Ising model on the ruby lattice, with J₁, J₂, J₃, J₅, J₆ and h

The infinite ruby lattice has sites (−1,−1), (2,−1), (1,1), (3,1), (−1,2), (1,3), repeated with periods (5,0) and (0,5), with metric R² = x² + xy + y². Each site has a spin σ = ±1, and H = Σ J σᵢσⱼ − Σ h σᵢ, counting each pair once, with couplings labelled by symmetry class.

class | R² | example | pairs per site
1 | 3 | (2,−1) to (1,1) | 1
2 | 4 | (1,1) to (3,1) | 1
3 | 7 | (4,−1) to (1,1) | 1
5 | 12 | (−1,−1) to (1,1) | 1/2
6 | 13 | (1,1) to (4,2) | 2

Bound the ground-state energy per site, E₀, for (J₁, J₂, J₃, J₅, J₆, h) = (6, 1, 1, −2, 1, 16), (3, −1, 1, −1, 1, 10) and (20, 6, 8, −3, −5, 31).

With spatial averages M = ⟨σ⟩ and C = ⟨σᵢσⱼ⟩, the energy per site is E = J₁C₁ + J₂C₂ + J₃C₃ + (1/2)J₅C₅ + 2J₆C₆ − hM. An inequality that holds in every state of a small cluster can be averaged over all the cluster's symmetry images. That makes it a linear constraint on these moments in any configuration, periodic or not. Below, a, b, c, … are the values on a cluster's sites, in order, and brackets give the classes of their pairs. Each step adds a constraint that the last optimum violates, and minimizes E again. The steps were picked from a wider search, with the final certificate known.

For (6, 1, 1, −2, 1, 16), E = −16M + 6C₁ + C₂ + C₃ − C₅ + 2C₆. Term by term, E ≥ −27 at the moments (M, C₁, C₂, C₃, C₅, C₆) = (1, −1, −1, −1, 1, −1).
On the pair a (2,−1), b (1,1) [in class 1], L₁ = ⟨(1−a)(1−b)⟩ = 1 − 2M + C₁ ≥ 0. It was −2 at the last optimum; now linear programming gives E ≥ −15 at (1, 1, −1, −1, 1, −1).
On (1,1), (4,2) [in class 6], L₂ = ⟨(1−a)(1−b)⟩ = 1 − 2M + C₆ ≥ 0. It was −2; now E ≥ −11 at (1, 1, −1, −1, 1, 1).
On (4,−1), (1,1) [in class 3], L₃ = ⟨(1−a)(1−b)⟩ = 1 − 2M + C₃ ≥ 0. It was −2, but (0, −1, −1, −1, 1, −1) still reaches −11.
On the right triangle a (2,−1), b (1,1), c (3,1) [ab in class 1; bc in 2; ac in 3], ⟨(a+b+c)²⟩ = 3 + 2C₁ + 2C₂ + 2C₃ ≥ 1, as the sum is odd, so L₄ = 1 + C₁ + C₂ + C₃ ≥ 0. It was −2; now E ≥ −10 at (1/2, 0, −1, 0, 1, 0).
On (1,1), (3,1) [in class 2], L₅ = ⟨(1−a)(1−b)⟩ = 1 − 2M + C₂ ≥ 0. It was −1; now E ≥ −29/3 at (1/3, −1/3, −1/3, −1/3, 1, −1/3).
On a (2,−1), b (4,−1), c (1,1), d (1,3) [ac in 1; ab, cd in 2; bc in 3; ad, bd in 6], ⟨(a+b+c+d−1)²⟩ = 5 − 8M + 2C₁ + 4C₂ + 2C₃ + 4C₆ ≥ 1, so L₆ = 2 − 4M + C₁ + 2C₂ + C₃ + 2C₆ ≥ 0. It was −4/3; now E ≥ −9 at (1/2, 0, 0, 0, 1, 0).
On a (2,−1), b (4,−1), c (1,1), d (3,1), e (1,3) [ac, bd in 1; ab, cd, ce, de in 2; ad, bc in 3; ae, be in 6], ⟨(a+b+c+d+e−2)²⟩ = 9 − 20M + 4C₁ + 8C₂ + 4C₃ + 4C₆ ≥ 1, so L₇ = 2 − 5M + C₁ + 2C₂ + C₃ + C₆ ≥ 0. It was −1/2, but (1/3, −1/3, 1/3, −1/3, 1, −1/3) still reaches −9.
On (2,−1), (−2,1), (1,3) [ab in 5; ac in 6; bc in a further class 7, with R² = 19], (a−b+c)² ≥ 1 gives 1 − C₅ + C₆ − C₇ ≥ 0. On a (4,−1), b (1,1), c (−1,2), d (2,4) [bc in 1; ab in 3; bd in 6; ac, ad, cd in 7], ⟨(a+b+c+d−1)²⟩ = 5 − 8M + 2C₁ + 2C₃ + 2C₆ + 6C₇ ≥ 1, so 2 − 4M + C₁ + C₃ + C₆ + 3C₇ ≥ 0. Adding these two with weights 3 and 1 cancels C₇ and leaves L₈ = 5 − 4M + C₁ + C₃ − 3C₅ + 4C₆ ≥ 0. It was −4/3; now E ≥ −35/4 at (1/2, 0, 1/4, 0, 1, 0).
On a (2,−1), b (4,−1), c (1,1), d (3,1), e (6,1), f (−1,2), g (4,2), k (1,3), l (−1,4), m (2,4), o (1,6), add these lines, whose means follow the arrows:
  −3(a + b + f + g + l + m) − 6(c + d + k) → −36M
  ac + bd + cf + dg + kl + km → 6C₁
  2(cd + ck + dk) → 6C₂
  ad + bc + cl + dm + fk + gk → 6C₃
  −3(be + lo) → −6C₅
  3(bk + dl) + ak + cg + cm + df + em + go → 12C₆
  ag + al + bf + fm − 2(do + ek) → 0, in class 7
Over 2¹¹ states the least sum is −20, so L₉ = 10 − 18M + 3C₁ + 3C₂ + 3C₃ − 3C₅ + 6C₆ ≥ 0. It was −5/4; now E ≥ −25/3 at (2/3, 1/3, 1/3, 1/3, 1, 1/3).
The certificate is E + 25/3 = 5L₁ + (1/3)L₉, in which no term is negative. From above, a search of periodic cells suggests σ = −1 only where y ≡ 2, 3 mod 5 (6-site cell). Per cell 4 of 6, 4 of 6, 0 of 6, 0 of 3 and 8 of 12 pairs are antiparallel, and the moments are (1/3, −1/3, −1/3, 1, 1, −1/3), so E₀ = −25/3.
Relative to the ordering energy (a uniformly random configuration’s energy minus this one’s), 25/3, the gap went 224%, 80%, 32%, 32%, 20%, 16%, 8.0%, 8.0%, 5.0%, 0, and dropping one constraint reopens it to 120% (L₁) or 5.0% (L₉).

For (3, −1, 1, −1, 1, 10), E = −10M + 3C₁ − C₂ + C₃ − (1/2)C₅ + 2C₆. With L₁ to L₉, E ≥ −41/6 at (0, −1, 1, −1, −1/3, −1).
On a (2,−1), b (−2,1), c (−1,2), d (1,1) [bc, cd, da in 1; ab in 5], one of a = b, b ≠ c, c ≠ d, d ≠ a must fail. Their failure rates obey (1 − C₅)/2 + 3(1 + C₁)/2 ≥ 1, or L₁₀ = 2 + 3C₁ − C₅ ≥ 0. It was −2/3; now E ≥ −67/10 at (1/5, −3/5, 1, −3/5, 1/5, −3/5).
On a (1,−2), b (6,−2), c (2,−1), d (4,−1), e (−2,1), f (1,1), g (3,1), k (6,1), l (−1,2), m (4,2), o (1,3), p (−1,4), r (2,4), s (−2,6), t (1,6), add:
  −6(a + b + c + d + e + k + l + m + p + r + s + t) − 8(f + g + o) → −96M
  11(ac + bd + el + km + ps + rt) → 66C₁
  −14(cd + lp + mr) → −42C₂
  4(cg + df + fp + gr + lo + mo) → 24C₃
  −12(al + bm + ce + dk + pt + rs) → −72C₅
  11(ad + bc + ep + kr + ls + mt) + 4(co + do + fm + fr + gl + gp) → 90C₆
  4(af + bg + cl + dm + ef + gk + os + ot + pr) − 12(ae + bk + st) → 0, in a further class 4, with R² = 9
  12(ab + es + kt) − 12(cr + dp + lm) → 0, in a further class 8′, with R² = 25
Over 2¹⁵ states the least sum is −174, so L₁₁ = 29 − 16M + 11C₁ − 7C₂ + 4C₃ − 12C₅ + 15C₆ ≥ 0. It was −8/5; now E ≥ −93/14 at (1/7, −5/7, 1, −5/7, −1/7, −5/7).
The certificate is E + 93/14 = (67/28)L₁ + (41/28)L₂ + (6/7)L₃ + (1/14)L₁₀ + (1/28)L₁₁ + (3/4)(1 − C₂). Take σ = −1 only at (−1,−8), (4,−8), (11,−7), (−3,−6), (−1,−6), (2,−6), (4,−6), (−7,−4), (6,−4), (8,−4), (11,−4), (−1,−3), (6,−2), (11,−2), (−3,−1), (−1,−1), (−7,1), (1,1), (3,1), (6,1), (8,1), (11,1), (1,3), (6,3), (11,3), (−1,7), (4,7), (9,7), (−3,9), (−1,9), (2,9), (4,9), (7,9), (9,9), (−7,11), (11,11), with periods (20,0), (0,20) (96-site cell). Per cell 72 of 96, 0 of 96, 72 of 96, 18 of 48 and 144 of 192 pairs are antiparallel, and the moments are (1/4, −1/2, 1, −1/2, 1/4, −1/2), so −93/14 ≤ E₀ ≤ −53/8. The gap, (1/14)·(1/4) = 1/56, comes from L₁₀ = 1/4. The search did not close it.
Relative to the ordering energy, 53/8, the gap went 3.1%, 1.1%, 0.27%, and dropping one constraint widens it to 58% (L₁), 18% (L₂), 8.2% (L₃), 0.63% (L₁₀) or 1.1% (L₁₁). The simpler choice of σ = −1 only at (−6,−3), (−1,−3), (−6,−1), (−3,−1), (−1,−1), (7,−1), (1,1), (3,1), (−6,2), (1,3), (−6,4), (7,4), (−4,6), (−2,6), (1,6), (3,6), (−4,8), (1,8), with periods (15,0), (0,15) (54-site cell) has moments (1/3, −1/3, 1, −1/3, 5/9, −1/3), so the certificate's nonzero term is L₁₀ = 4/9, and it lies (1/14)·(4/9) = 2/63 above the lower bound.

For (20, 6, 8, −3, −5, 31), E = −31M + 20C₁ + 6C₂ + 8C₃ − (3/2)C₅ − 10C₆. With L₁ to L₁₁, E ≥ −199/6 at (1/3, −1/3, −1/3, −1/3, 1, 1).
On (1,1), (4,2), (2,4) [bc in 2; ab, ac in 6], (b+c−a)² ≥ 1 gives L₁₂ = 1 + C₂ − 2C₆ ≥ 0. It was −4/3; now E ≥ −61/2 at (0, −1, 1, −1, −1, 1).
On (1,1), (3,1), (−1,2) [ac in 1; ab in 2; bc in 6], (a−b+c)² ≥ 1 gives L₁₃ = 1 + C₁ − C₂ − C₆ ≥ 0. It was −2; now E ≥ −55/2 at (1/4, −1/2, 0, −1/2, 1/2, 1/2).
On the rectangle a (2,−1), b (4,−1), c (1,1), d (3,1) [ac, bd in 1; ab, cd in 2; ad, bc in 3], ⟨(a+b+c+d−1)²⟩ = 5 − 8M + 4C₁ + 4C₂ + 4C₃ ≥ 1, so L₁₄ = 1 − 2M + C₁ + C₂ + C₃ ≥ 0. It was −1/2; now E ≥ −243/10 at (2/5, −1/5, 1/5, −1/5, 1, 3/5).
On a (1,−2), b (−1,−1), c (2,−1), d (4,−1), e (−2,1), f (1,1), g (3,1), k (−1,2), l (−4,3), m (1,3), o (−3,4), p (−1,4), add:
  −(a + b + c + e) − 2(f + k + m + p) → −12M
  2(ab + mp) + ac + be + cf + dg + ek + fk + lo → 11C₁
  fm + kp − (gm + op) → 0, in class 2
  fp + km → 2C₃
  −ce → −C₅
  −(ad + bl + cm + dm + ep + gp + lp + mo) → −8C₆
  co + eg − (al + bd) → 0, in a further class 8, with R² = 25
Over 2¹² states the least sum is −12, so L₁₅ = 12 − 12M + 11C₁ + 2C₃ − C₅ − 8C₆ ≥ 0. It was −6/5; now E ≥ −507/22 at (5/11, −1/11, 1/11, −1/11, 1, 6/11).
On a (3,−4), b (6,−4), c (1,−2), d (6,−2), e (−1,−1), f (2,−1), g (4,−1), k (7,−1), l (−2,1), m (1,1), o (3,1), p (6,1), r (−1,2), s (4,2), t (−1,4), u (2,4), add:
  −2(a + b + t + u) − 3(f + g + m + o) → −20M
  3(fm + go) + 2(cf + dg + el + kp + mr + os) → 18C₁
  ac + bd + rt + su − 2(fg + mo) → 0, in class 2
  2(af + bg + mt + ou) − 2(fo + gm) → 4C₃
  −(em + fl + gp + ko) → −4C₅
  −2(ae + ag + bf + bk + cg + df + lt + ms + mu + or + ot + pu) → −24C₆
  cm + do + fr + gs − (ef + gk + lm + op) → 0, in class 4
  2(am + bo + ft + gu) − (ad + bc + co + dm + fs + gr + ru + st) → 0, in class 7
  eg + fk + lo + mp − (al + bp + et + ku) → 0, in class 8
  ao + bm + fu + gt − 2(cd + rs) → 0, in class 8′
Over 2¹⁶ states the least sum is −26, so L₁₆ = 13 − 10M + 9C₁ + 2C₃ − 2C₅ − 12C₆ ≥ 0. It was −12/11; now E ≥ −45/2 at (2/5, −1/5, 1/5, −1/5, −1/5, 3/5).
The certificate is E + 45/2 = 4L₁ + 6L₁₄ + (1/2)L₁₅ + (1/2)L₁₆. Take σ = −1 only at (4,−3), (−1,−1), (1,1), (3,1), (1,3), (−3,4), with periods (5,5), (−5,10) (18-site cell). Per cell 12 of 18, 6 of 18, 12 of 18, 0 of 9 and 12 of 36 pairs are antiparallel, and the moments are (1/3, −1/3, 1/3, −1/3, 1, 1/3), so E₀ = −45/2.
Relative to the ordering energy, 45/2, the gap went 47%, 36%, 22%, 8.0%, 2.4%, 0, and dropping one constraint reopens it to 3.8% (L₁), 11% (L₁₄), 1.6% (L₁₅) or 2.4% (L₁₆). The simpler choice of σ = −1 only where y ≡ 1, 4, 7, 8 mod 10 (12-site cell) has moments (0, −1, −1/3, 1/3, −1, 1/3), so the certificate's nonzero term is L₁₆ = 8/3, and it lies (1/2)·(8/3) = 4/3 above the lower bound.

The searches whose results were kept took 3 s.